Barta's bound for the Heisenberg model on a 19-site fragment of the honeycomb lattice

For 19 spins 1/2, H = Σ Sᵢ·Sⱼ over 21 bonds: 1–3, 2–3, 3–4, 4–5, 4–7, 5–8, 6–7, 6–9, 7–10, 8–11, 9–12, 10–11, 10–13, 11–14, 12–13, 13–15, 14–16, 15–16, 15–18, 17–18, 18–19. Bound the lowest energy E with total Sᶻ = 3/2, and the step from E to the lowest energy with Sᶻ = 5/2.

Bounds are rounded outwards (lower ones down, upper ones up) unless marked “about”. Errors and the step's range come from the printed bounds.

Rotating the sublattice {3,5,7,9,11,13,16,18} by π about z (Marshall) makes every exchange element −1/2, so E ≥ min Hψ/ψ for any ψ > 0 on the 75,582 configurations with 8 spins down. By Lieb–Mattis the ground state has spin (11 − 8)/2 = 3/2, so E is its energy. If a counts antiparallel bonds, ψ = 1 has Hψ/ψ = 5.25 − a. As a is at most 21 and averages 21×2×8×11/(19×18) = 616/57, −15.75 ≤ E ≤ −5.557.

Take ψ = tᵃ with t = 1.36. Exchanging an antiparallel bond's spins adds −½t^(the change in a) to the diagonal energy. The worst configuration at each a:
a | configurations | down spins of the worst | Hψ/ψ
21 | 1 | {3,5,7,9,11,13,16,18} | −5.25 − ½(8t⁻² + 6t⁻³ + 7t⁻⁴) ≥ −9.629
19 | 8 | {3,5,7,9,11,13,14,18} | −4.25 − ½(t² + t⁻¹ + 10t⁻² + 3t⁻³ + 4t⁻⁴) ≥ −9.427
18 | 55 | {3,5,6,10,11,12,16,18} | −3.75 − ½(2 + 6t⁻¹ + 10t⁻²) ≥ −9.660
17 | 272 | {3,5,7,9,10,11,16,18} | −3.25 − ½(t⁴ + 1 + 4t⁻¹ + 9t⁻² + t⁻³ + t⁻⁴) ≥ −9.709
16 | 702 | {3,4,6,8,12,13,14,18} | −2.75 − ½(t² + 6 + 4t⁻¹ + 5t⁻²) ≥ −9.498
15 | 2319 | {3,4,6,8,11,12,15,18} | −2.25 − ½(t² + 2t + 7 + 3t⁻¹ + 2t⁻²) ≥ −9.679
14 | 4906 | {3,4,5,9,11,13,15,18} | −1.75 − ½(t⁴ + t³ + 7 + 2t⁻¹ + 2t⁻² + t⁻³) ≥ −9.693
13 | 8470 | {3,4,5,9,13,14,15,18} | −1.25 − ½(t⁴ + 2t² + 2t + 5 + t⁻¹ + 2t⁻²) ≥ −9.579
12 | 11,827 | {3,4,5,9,11,12,14,18} | −0.75 − ½(t⁴ + t³ + 3t² + 4 + t⁻¹ + 2t⁻²) ≥ −9.401
11 | 13,367 | {3,4,5,12,13,14,15,18} | −0.25 − ½(2t⁴ + 2t² + 2t + 4 + t⁻²) ≥ −9.151
10 | 12,560 | {1,2,5,6,8,13,15,16} | 0.25 − ½(t⁴ + 2t³ + 2t² + 2t + 3) ≥ −8.686
9 | 9913 | {3,4,5,9,12,14,16,17} | 0.75 − ½(t⁴ + 3t³ + 3t² + 2) ≥ −8.509
8 | 6346 | {1,2,6,7,10,13,15,16} | 1.25 − ½(3t⁴ + t³ + 2t² + 2) ≥ −7.989
7 | 3190 | {4,5,6,7,10,13,15,16} | 1.75 − ½(3t⁴ + t³ + 3t²) ≥ −7.414
6 | 1211 | {1,2,3,8,10,11,12,13} | 2.25 − ½(3t⁴ + t³ + 2t²) ≥ −5.989
5 | 346 | {1,2,3,12…16} | 2.75 − ½(3t⁴ + t³ + t²) ≥ −4.565
4 | 79 | {4,5,6,7,9,10,12,13} | 3.25 − ½(3t⁴ + t²) ≥ −2.807
3 | 10 | {1…5,8,11,14} | 3.75 − ½(2t⁴ + t²) ≥ −0.596
So E ≥ −9.709. Raising t worsens the row a = 14, and lowering it a = 17. Numerically, those values of a hold 10% and 19% of the true state's weight.

For comparison, H is the sum of the stars of 2 and 3 bonds around {3,5,7,9,11,13,16,18}, with the minima −(2 + 2)/4 and −(3 + 2)/4, so E ≥ −3×1 − 5×1.25 = −9.25.

The eigenvector certifies −8.46937 ≤ E ≤ −8.46936. Barta's and Rayleigh's bounds, each optimized, with parameters counted after symmetry and errors relative to that upper end:
  tᵃ (1 parameter, 0.2 s): −9.708 (15%) and −7.824 (7.6%)
  a factor per bond and site (19 parameters, 0.8 s): −9.070 (7.1%) and −8.099 (4.4%)
  + pairs at distance 2 (35 parameters, 2 s): −8.979 (6.0%) and −8.348 (1.4%)
  + all pairs (73 parameters, 7 s): −8.774 (3.6%) and −8.419 (0.59%)
Rayleigh's best t is about 1.610, and at its unrounded value Barta's bound is about −14.5.

With 7 spins down, such functions give [−8.191, −7.825]. So by them alone the step lies between −8.191 + 8.419 = 0.228 and −7.825 + 8.774 = 0.949. That sector's eigenvector certifies [−7.84818, −7.84817], and the two eigenvectors narrow the difference to [0.62118, 0.6212].